Testing the pair occupations of four fermion modes

Let pᵢ = ⟨nᵢ⟩ and pᵢⱼ = ⟨nᵢnⱼ⟩, in percent. Does any state, with any mixture of particle numbers, have these values?
  (a) p₁ = 44, p₂ = 50, p₃ = 44, p₄ = 44, p₁₂ = 14, p₁₃ = 28, p₁₄ = 12, p₂₃ = 16, p₂₄ = 24, p₃₄ = 30
  (b) p₁ = 40, p₂ = 65, p₃ = 30, p₄ = 45, p₁₂ = 15, p₁₃ = 15, p₁₄ = 5, p₂₃ = 10, p₂₄ = 30, p₃₄ = 0
  (c) p₁ = 40, p₂ = 50, p₃ = 65, p₄ = 90, p₁₂ = 20, p₁₃ = 20, p₁₄ = 40, p₂₃ = 40, p₂₄ = 40, p₃₄ = 65
  (d) p₁ = 65, p₂ = 70, p₃ = 20, p₄ = 40, p₁₂ = 60, p₁₃ = 10, p₁₄ = 25, p₂₃ = 5, p₂₄ = 20, p₃₄ = 5

(a) A two-body density matrix must obey the N-representability conditions D, G and Q. Their diagonal parts say that a pair's four outcomes have nonnegative probabilities, pᵢⱼ, pᵢ − pᵢⱼ, pⱼ − pᵢⱼ and 100 − pᵢ − pⱼ + pᵢⱼ:
modes | both | first only | second only | neither
1 2 | 14 | 30 | 36 | 20
1 3 | 28 | 16 | 16 | 40
1 4 | 12 | 32 | 32 | 24
2 3 | 16 | 34 | 28 | 22
2 4 | 24 | 26 | 20 | 30
3 4 | 30 | 14 | 14 | 42
For three modes, the unknown ⟨nᵢnⱼnₖ⟩ cancels between opposite outcomes. All three agree with probability 100 − pᵢ − pⱼ − pₖ + pᵢⱼ + pᵢₖ + pⱼₖ (the T1 condition), and i alone differs with pᵢ − pᵢⱼ − pᵢₖ + pⱼₖ (T2):
modes | agree | each alone differs
1 2 3 | 20 | 18, 48, 14
1 2 4 | 12 | 42, 24, 22
1 3 4 | 38 | 34, −2, 30
2 3 4 | 32 | 40, 22, 6

The negative entry for modes 1, 3 and 4 rules them out. In another form, X = n₁ − n₃ + n₄ is a whole number, so X(X − 1)/2 ≥ 0. As n² = n, its mean in percent would be
  p₃ − p₁₃ + p₁₄ − p₃₄ = 44 − 28 + 12 − 30 = −2,
so no state has these values.

(b) For pairs:
modes | both | first only | second only | neither
1 2 | 15 | 25 | 50 | 10
1 3 | 15 | 25 | 15 | 45
1 4 | 5 | 35 | 40 | 20
2 3 | 10 | 55 | 20 | 15
2 4 | 30 | 35 | 15 | 20
3 4 | 0 | 30 | 45 | 25
For triples:
modes | agree | each alone differs
1 2 3 | 5 | 20, 55, 20
1 2 4 | 0 | 50, 25, 25
1 3 4 | 5 | 20, 20, 55
2 3 4 | 0 | 25, 50, 25

All pass. But X = n₁ + n₂ + n₃ + n₄ − 1 is a whole number, so X(X − 1)/2 ≥ 0. Its mean in percent would be
  100 − p₁ − p₂ − p₃ − p₄ + p₁₂ + p₁₃ + p₁₄ + p₂₃ + p₂₄ + p₃₄ = 100 − 40 − 65 − 30 − 45 + 15 + 15 + 5 + 10 + 30 = −5,
so no state has these values.

(c) For pairs:
modes | both | first only | second only | neither
1 2 | 20 | 20 | 30 | 30
1 3 | 20 | 20 | 45 | 15
1 4 | 40 | 0 | 50 | 10
2 3 | 40 | 10 | 25 | 25
2 4 | 40 | 10 | 50 | 0
3 4 | 65 | 0 | 25 | 10
For triples:
modes | agree | each alone differs
1 2 3 | 25 | 40, 10, 25
1 2 4 | 20 | 20, 30, 30
1 3 4 | 30 | 45, 20, 5
2 3 4 | 40 | 35, 0, 25

All pass, and a mixture of occupations has these values: 5% 0001, 25% 0011, 10% 0100, 20% 0111, 20% 1001, 20% 1111.

(d) For pairs:
modes | both | first only | second only | neither
1 2 | 60 | 5 | 10 | 25
1 3 | 10 | 55 | 10 | 25
1 4 | 25 | 40 | 15 | 20
2 3 | 5 | 65 | 15 | 15
2 4 | 20 | 50 | 20 | 10
3 4 | 5 | 15 | 35 | 45
For triples:
modes | agree | each alone differs
1 2 3 | 20 | 0, 15, 65
1 2 4 | 30 | 0, 15, 55
1 3 4 | 15 | 35, 30, 20
2 3 4 | 0 | 50, 30, 20

All pass, and a mixture of occupations has these values: 15% 0001, 10% 0010, 10% 0100, 5% 1011, 35% 1100, 20% 1101, 5% 1110.